Relaxation rate of the Fredrickson–Andersen chain with additive rates

In equilibrium the sites of an infinite chain independently hold 0 or 1, with probabilities 4/5 and 1/5. Site i is redrawn at a rate equal to the number of the sets {i − 1} and {i + 1} that hold only 1's. Bound the generator's gap Δ.

All bounds are rounded outwards (lower ones down, upper ones up). The percentage width comes from the printed bounds, as does the percentage after “at least”, which is rounded down.

Minus the generator is H = Σhᵢ, where hᵢ = g(1 − average over site i), and the rate g depends on the context, which is written with a dot for that site. A site with 1 on its right is always mobile, so that string can spread to free any site, and only constants are invariant.

On 2 free sites (in parentheses) between fixed ones, the nonzero blocks of H are
0(00,01,10,11)1 (and 1 more with this spectrum): [[1,−1,0,0], [−4,5,0,−1], [0,0,2,−2], [0,−4,−8,12]]/5, characteristic polynomial x(25x³ − 100x² + 89x − 10), eigenvalues 0, 0.131, 1.10, 2.76
0(01,10,11)0: [[1,0,−1], [0,1,−1], [−4,−4,8]]/5, eigenvalues 0, 1/5, 9/5
1(00,01,10,11)1: [[2,−1,−1,0], [−4,6,0,−2], [−4,0,6,−2], [0,−8,−8,16]]/5, characteristic polynomial x(5x − 6)(5x² − 24x + 20), eigenvalues 0, (12 − 2√11)/5, 6/5, (12 + 2√11)/5

On 3 free sites, the slowest blocks of H are
0(000,001,010,011,100,101,110,111)1 (and 1 more with this spectrum): [[1,−1,0,0,0,0,0,0], [−4,5,0,−1,0,0,0,0], [0,0,3,−2,0,0,−1,0], [0,−4,−8,13,0,0,0,−1], [0,0,0,0,2,−1,−1,0], [0,0,0,0,−4,6,0,−2], [0,0,−4,0,−4,0,10,−2], [0,0,0,−4,0,−8,−8,20]]/5, eigenvalues 0, 0.0561, 0.282, 1.11, 1.18, …
0(001,010,011,100,101,110,111)0: [[1,0,−1,0,0,0,0], [0,2,−1,0,0,−1,0], [−4,−4,9,0,0,0,−1], [0,0,0,1,0,−1,0], [0,0,0,0,2,0,−2], [0,−4,0,−4,0,9,−1], [0,0,−4,0,−8,−4,16]]/5, characteristic polynomial x(5x² − 10x + 1)(625x⁴ − 3750x³ + 6025x² − 2300x + 244), eigenvalues 0, (5 − 2√5)/5, 0.189, 0.300, (5 + 2√5)/5, …

Upper bounds. A test function Σₓe^(ikx)uₓ gives Δ ≤ f/S, its Dirichlet form over its variance, per site. Below, [w] is 1 where the string w occurs and 0 elsewhere. For u = [000000] at k = 0, f sums probability × rate × |change|² over one direction of each move that contributes: 00000(1→0)1 0.013107 × 4/5 × 1; 1(1→0)00000 0.013107 × 4/5 × 1. S is the Fourier sum of the covariances at all distances, and both come from unrounded values. The best few distinct bounds from each length of string, with k the best multiple of π/2 or π/3 for each u:
u | mean | covariance at distance 0, 1, … | k | S | f | Δ ≤
[0] | 4/5 | 4/25 | 0 | 4/25 | 8/125 | 2/5
[00] | 16/25 | 144/625, 64/625 | 0 | 272/625 | 32/625 | 2/17
[01] | 4/25 | 84/625, −16/625 | 0 | 52/625 | 8/625 | 2/13
[000] | 64/125 | 0.250, 0.147, 0.0655 | 0 | 2112/3125 | 128/3125 | 2/33
[001] | 16/125 | 0.112, −256/15625, −256/15625 | 0 | 144/3125 | 32/3125 | 2/9
[0000] | 256/625 | 0.242, 0.160, 0.0944, 0.0419 | 0 | 325888/390625 | 512/15625 | 50/1273
[00000] | 1024/3125 | 0.220, 0.155, 0.102, 0.0604, … | 0 | 0.909 | 0.0262 | 0.0289
[000000] | 0.262 | 0.193, 0.141, 0.0991, 0.0655, … | 0 | 0.9162 | 0.02097 | 0.0229
Optimizing u on 2, 3, 7, 9 sites (2, 4, 64, 256 parameters, 0.4 s) gives Δ ≤ 0.0687, 0.0312, 0.0113, 0.00890 at k = 0.

Lower bounds. Let εₘ be the least nonzero level of m consecutive terms with the worst fixed boundary. Terms more than 1 apart commute, so their products are ≥ 0, and ‖h‖ ≤ 2. Squaring the block and adding its translates, as Knabe did, then gives Δ ≥ (mεₘ − 2)/(m − 1), which no length below makes positive. More flexibly, a semidefinite program makes Σᵢⱼhᵢhⱼ/(m − |i − j|) − γΣhᵢ/m + Y⊗1 − 1⊗Y ≥ 0 on the block, where Y acts on the excited states of m − 1 terms, within each class of strings that they connect. Over all translates Y cancels and only distant products are missing, so H² ≥ γH and Δ ≥ γ.
m | largest matrix | εₘ ≥ | that boundary | unknowns in Y | γ | seconds
2 | 4 | 0.1310 | 0…1 | 3 | fails (≈ −0.74) | 0.01
3 | 8 | 0.0560 | 0…1 | 21 | fails (≈ −0.012) | 0.02
4 | 16 | 0.0319 | 0…1 | 105 | 0.000697 | 0.04
5 | 32 | 0.0212 | 0…1 | 465 | 0.00116 | 0.2
6 | 64 | 0.0154 | 0…1 | 1953 | 0.00131 | 2
7 | 128 | 0.0120 | 0…1 | 8001 | 0.00137 | 71
8 | 256 | 0.00974 | 0…1 | – | not run | 0.09

What mattered at m = 6. Each version of that inequality is limited by a worst block state (uncertified), whose products at distance 0, 1, … add up to about the best γ, in units of its energy. With Y = 0 it has 7, 22, 21, 21, 22, 7% of its energy on successive terms (averaged over degenerate states), whereas Y forces equal shares.
version | % of its energy in the leading contexts | products by distance | γ
Y = 0 | 0·1: 44, 1·0: 44, 1·1: 12 | 1.121, −1.391, 0.084, 0.002, 0.0001, ≈0 | none
no products beyond distance 1 | 0·1: 35.6, 1·0: 35.6, 1·1: 28.8 | 1.289, −1.635 | none
full | 0·1: 48.4, 1·0: 48.4, 1·1: 3.2 | 1.0313, −1.0731, 0.0427, 0.0004, 0.0001, ≈0 | 0.00131

So 0.00137 ≤ Δ ≤ 0.00890, a width of 85% of the upper bound. The level ε₈ exceeds Δ by at least 9.4%.